Sums of squares for the ANNNI chain

Each site n ∈ ℤ has a spin ½, with Pauli matrices Xₙ, Yₙ, Zₙ, and

H = Σₙ [−XₙXₙ₊₁ + 2 XₙXₙ₊₂ − 2 Zₙ].

Bound the ground-state energy per site, e, by writing H as a constant plus squares.

Bounds are rounded outwards (lower ones down, upper ones up), but values after ≈ are rounded to the nearest. Gaps come from the printed numbers.

Term by term, e ≥ −5. Anticommuting terms do better: (2X₁X₃ − 2Z₁)² = 8, which leaves −X₁X₂, so e ≥ −√8 − 1 ≥ −3.829.

A square A†A has a nonnegative mean, and a Pauli string's lies in [−1, 1]. Write ≃ for equality once summed over translates.
A = 7X₁ − 2X₂ + 10X₃ + 7iY₃ has A†A = 202 − 140Z₃ − 28X₁X₂ − 40X₂X₃ + 140X₁X₃ ≃ 202 − 140Z₁ − 68X₁X₂ + 140X₁X₃.
The summand of H is then ≃ (1/70) A†A − 101/35 − (1/35) X₁X₂, so e ≥ −101/35 − 1/35 = −102/35 ≈ −2.9143.

A better choice:
B = 6 − 3Z₁ − 2Z₃ − X₁X₂ + 4X₁X₃ has B†B = 66 − 36Z₁ − 24Z₃ − 12X₁X₂ − 8X₂X₃ + 48X₁X₃ + 12Z₁Z₃ + 4X₁X₂Z₃ ≃ 66 − 60Z₁ − 20X₁X₂ + 48X₁X₃ + 12Z₁Z₃ + 4X₁X₂Z₃.
C = 3 − 2Z₃ + iX₂Y₃ + 2X₁X₃ has C†C = 18 − 12Z₃ − 4X₂X₃ + 12X₁X₃ − 4X₁X₂Z₃ ≃ 18 − 12Z₁ − 4X₁X₂ + 12X₁X₃ − 4X₁X₂Z₃.
D = 5 − 10Z₃ + 3Z₅ + 3iX₂Y₃ − 7iX₁Y₃ has D†D = 192 − 100Z₃ + 30Z₅ − 42X₁X₂ − 60X₂X₃ + 140X₁X₃ − 60Z₃Z₅ ≃ 192 − 70Z₁ − 102X₁X₂ + 140X₁X₃ − 60Z₁Z₃.
The summand of H is then ≃ (8/345) B†B + (8/345) C†C + (1/230) D†D − 64/23 − (3/115) Z₁ − (2/115) Z₁Z₃, so e ≥ −64/23 − 3/115 − 2/115 = −65/23 ≈ −2.8261.

A better choice:
E = 6 − 3Z₃ − 2Z₅ − X₃X₄ − X₄X₅ − iY₁X₃ + 4X₃X₅ has E†E = 68 − 36Z₃ − 24Z₅ − 20X₃X₄ − 20X₄X₅ − 6Y₁Y₃ + 50X₃X₅ + 12Z₃Z₅ + 4X₃X₄Z₅ + 6Z₃X₄X₅ ≃ 68 − 60Z₁ − 40X₁X₂ + 50X₁X₃ − 6Y₁Y₃ + 12Z₁Z₃ + 4X₁X₂Z₃ + 6Z₁X₂X₃.
F = 7 − 2Z₃ + iY₁X₂ + iX₂Y₃ + 8X₁X₃ + 2iX₁Y₃ + 4iY₁X₃ − Y₁Y₃ has F†F = 140 − 68Z₁ − 68Z₃ + 4X₁X₂ + 4X₂X₃ + 104X₁X₃ + 4Y₁Y₃ + 32Z₁Z₃ − 16X₁X₂Z₃ − 16Z₁X₂X₃ ≃ 140 − 136Z₁ + 8X₁X₂ + 104X₁X₃ + 4Y₁Y₃ + 32Z₁Z₃ − 16X₁X₂Z₃ − 16Z₁X₂X₃.
G = 4 − 11Z₃ + 5Z₅ − iY₁X₂ + 2iX₂Y₃ + X₄X₅ − 8iX₁Y₃ + 2iY₁X₃ has G†G = 236 − 88Z₃ + 40Z₅ − 32X₁X₂ − 48X₂X₃ + 8X₄X₅ + 176X₁X₃ + 40Y₁Y₃ − 32Z₁Z₃ − 110Z₃Z₅ − 22Z₃X₄X₅ ≃ 236 − 48Z₁ − 72X₁X₂ + 176X₁X₃ + 40Y₁Y₃ − 142Z₁Z₃ − 22Z₁X₂X₃.
The summand of H is then ≃ 0.0209 E†E + 0.0045 F†F + 0.00276 G†G − 2.70256 − 0.00152 Z₁ − 0.00128 X₁X₂ + 0.00124 X₁X₃ − 0.003 Y₁Y₃ − 0.00288 Z₁Z₃ − 0.0116 X₁X₂Z₃ + 0.00732 Z₁X₂X₃, so e ≥ −2.7314, after subtracting the sizes of the leftover strings.

Matrix-product states of bond dimension χ give e ≤ −2.528 (χ = 2), −2.570 (χ = 4), −2.573 (χ = 8) and −2.574 (χ = 16 to 32). From its unrounded means, the best has ⟨E†E⟩ = 2.65, ⟨F†F⟩ = 5.5 and ⟨G†G⟩ = 19.1. With their weights these contribute 0.055 + 0.025 + 0.053 = 0.133 to its excess of about 0.157 over −2.7314, and the leftover strings the rest. The best product state found has −2.5000, which puts the correlation energy at about 0.0740. Gaps to −2.574 below are fractions of that.

A semidefinite program finds the best squares built from all strings, of limited length, in a window of sites, with leftover terms of H bounded by their size:

most factors | most sites spanned | window | strings | e ≥ | gap | time
1 | 1 | 4 | 13 | −2.844 | 365% | 0.02 s
1 | 1 | 12 | 37 | −2.686 | 151% | 0.02 s
2 | 2 | 4 | 40 | −2.838 | 357% | 0.02 s
2 | 2 | 10 | 112 | −2.684 | 149% | 0.1 s
2 | 3 | 6 | 100 | −2.678 | 141% | 0.1 s
3 | 3 | 4 | 112 | −2.834 | 351% | 0.08 s
3 | 3 | 6 | 208 | −2.675 | 136% | 0.6 s
2 | 3 | 10 | 184 | −2.621 | 64% | 0.5 s
3 | 3 | 8 | 304 | −2.629 | 74% | 4 s
3 | 4 | 6 | 397 | −2.675 | 136% | 3 s

So −2.621 ≤ e ≤ −2.574. The lower bound comes from the row (2, 3, 10), by a separate certificate that is not printed. The row (2, 3, 10) falls from −2.621 to −2.631 when the squares may not use XₙXₙ₊₂ anywhere, −2.631 without XₙXₙ₊₁, −2.626 without Xₙ, −2.626 without Yₙ, −2.623 without YₙXₙ₊₂, −2.623 without XₙYₙ₊₂, −2.622 without Zₙ and −2.622 without the identity. Other strings, which it uses no more than these, were not tested.

uncertified mean | best row's optimum | trial state
XₙXₙ₊₁ | 0.059 | 0.061
XₙXₙ₊₂ | −0.620 | −0.570
Zₙ | 0.661 | 0.686
YₙYₙ₊₂ | 0.257 | 0.251
ZₙZₙ₊₂ | 0.594 | 0.614
XₙXₙ₊₁Zₙ₊₂ | 0.098 | 0.094
ZₙXₙ₊₁Xₙ₊₂ | 0.098 | 0.094